Handy–Bessis bounds for the potential 12x⁴ − 4x³ on −1 < x < 1

A particle is held in −1 < x < 1 by hard walls, where ψ = 0. It has H = p² + V, with V = 12x⁴ − 4x³ and ħ = 2m = 1. Bound the lowest level, E₀.

Bounds, including derived ones, are rounded outwards (lower ones down, upper ones up). Widths come from the printed numbers.

The lowest state has no node, so μₜ = ∫xᵗψ dx are the moments of a positive measure. For a test function h, (H − E)h = R with
  R = −h″ + (12x⁴ − 4x³ − E)h.
At E = E₀, ∫Rψ dx = −σ₋h(−1) − σ₊h(1), where σ₋ = |ψ′| at x = −1 and σ₊ = |ψ′| at x = 1. Taking h = xᵗ gives
  12μₜ₊₄ − 4μₜ₊₃ − Eμₜ − t(t − 1)μₜ₋₂ + σ₋·(−1)ᵗ + σ₊ = 0
With μ₀ = 1, in terms of E, μ₁, μ₂, μ₃, μ₄ and μ₅,
  σ₊ = 0.5E + 0.5Eμ₁ + 2μ₃ − 4μ₄ − 6μ₅
  σ₋ = 0.5E − 0.5Eμ₁ + 2μ₃ − 8μ₄ + 6μ₅
  μ₆ = (2 − E + Eμ₂ − 4μ₃ + 12μ₄ + 4μ₅)/12
  μ₇ = (2 − E + 18μ₁ − 3Eμ₁ + Eμ₂ − 4μ₃ + 3Eμ₃ + 40μ₅)/36

Their Hankel matrix must be positive, also when weighted by 1 − x². For instance,
  μ₄μ₆ − μ₅² = (2μ₄ − Eμ₄ + Eμ₂μ₄ − 4μ₃μ₄ + 12μ₄² + 4μ₄μ₅ − 12μ₅²)/12 ≥ 0
Where that fails, some h has R > 0 and is not negative at a wall, which the integral above forbids at E₀. At E = 1.6,
  h = −x² + 1.1
  h″ = −2
  R = −12x⁶ + 4x⁵ + 13.2x⁴ − 4.4x³ + 1.6x² + 0.24
R is positive for −1 < x < 1, with minimum 0.24 at x = 0. As h > 0 too, the local energy E + R/h exceeds E, and E₀ > 1.6 (Barta).
At E = 2.87,
  h = −x⁸ + 0.5x⁷ + 1.4x⁶ − 0.75x⁵ + 2x⁴ − 0.34x³ − 7.8x² + 0.59x + 5.405
  h″ = −56x⁶ + 21x⁵ + 42x⁴ − 15x³ + 24x² − 2.04x − 15.6
  R = −12x¹² + 10x¹¹ + 14.8x¹⁰ − 14.6x⁹ + 29.87x⁸ − 13.515x⁷ − 40.258x⁶ + 19.4325x⁵ + 14.76x⁴ − 5.6442x³ − 1.614x² + 0.3467x + 0.08765
R is positive for −1 < x < 1, with minimum 0.0081 at x ≈ −0.691. Also h > 0, so E₀ > 2.87.
At E = 3.1,
  h = −x⁴ + 0.3x³ + 2.9x² − 0.3x − 1.894
  h″ = −12x² + 1.8x + 5.8
  R = −12x⁸ + 7.6x⁷ + 33.6x⁶ − 15.2x⁵ − 18.428x⁴ + 6.646x³ + 3.01x² − 0.87x + 0.0714
R is positive for −1 < x < 1, with minimum 0.018 at x ≈ 0.120. Here h(−1) = 0.006 and h(1) = 0.006, and h changes sign just inside the walls. Kept only where h < 0, so that hR < 0, the test function is a trial state of energy below E, so E₀ < 3.1.
The table has the best bounds found as more moments are used, each with an exactly checked h. Diagonalization guides the search for E. The interval's width is relative to the first excitation energy, E₁ − E₀ ≈ 8.25.

moments up to | matrix size | E₀ | width | seconds
x⁴ | 3 | ≥ −0.1 | — | 0.02
x⁶ | 4 | ≥ 1.9 | — | 0.03
x⁸ | 5 | [2.3, 3.05] | 0.091 | 0.04
x¹⁰ | 6 | [2.65, 3.04] | 0.047 | 0.04
x¹² | 7 | [2.878, 2.941] | 0.0076 | 0.05
x¹⁴ | 8 | [2.8972, 2.9024] | 6.3×10⁻⁴ | 0.1
x¹⁶ | 9 | [2.9001, 2.90115] | 1.3×10⁻⁴ | 0.1
x²⁰ | 11 | [2.900713, 2.900727] | 1.7×10⁻⁶ | 0.2
x²⁴ | 13 | [2.90072090, 2.90072104] | 1.7×10⁻⁸ | 0.2

With moments up to x⁸: without the matrix weighted by 1 − x², only E₀ ≥ 1.9 is found.

Let E* be the lowest level for V = 6x⁴ − 4x³. With test functions h,
  R = −h″ + (6x⁴ − 4x³ − E)h
  6μₜ₊₄ − 4μₜ₊₃ − Eμₜ − t(t − 1)μₜ₋₂ + σ₋·(−1)ᵗ + σ₊ = 0
  σ₊ = 0.5E + 0.5Eμ₁ + 2μ₃ − μ₄ − 3μ₅
  σ₋ = 0.5E − 0.5Eμ₁ + 2μ₃ − 5μ₄ + 3μ₅
  μ₆ = (2 − E + Eμ₂ − 4μ₃ + 6μ₄ + 4μ₅)/6
At E = 2.3,
  h = x⁴ − 7x² + 6.04
  h″ = 12x² − 14
  R = 6x⁸ − 4x⁷ − 42x⁶ + 28x⁵ + 33.94x⁴ − 24.16x³ + 4.1x² + 0.108
R is positive for −1 < x < 1, with minimum 0.11 at x = 0. Also h > 0, so E* > 2.3.
At E = 2.83,
  h = −x⁴ + 0.4x³ + 3.6x² − 0.4x − 2.595
  h″ = −12x² + 2.4x + 7.2
  R = −6x⁸ + 6.4x⁷ + 20x⁶ − 16.8x⁵ − 11.14x⁴ + 9.248x³ + 1.812x² − 1.268x + 0.14385
R is positive for −1 < x < 1, with minimum 0.014 at x ≈ 0.185. Here h(−1) = 0.005 and h(1) = 0.005, and h changes sign just inside the walls, so E* < 2.83.
Moments up to x²⁴ put E* in [2.68021284, 2.68021288], and E* − E₀ in [−0.22050820, −0.22050802].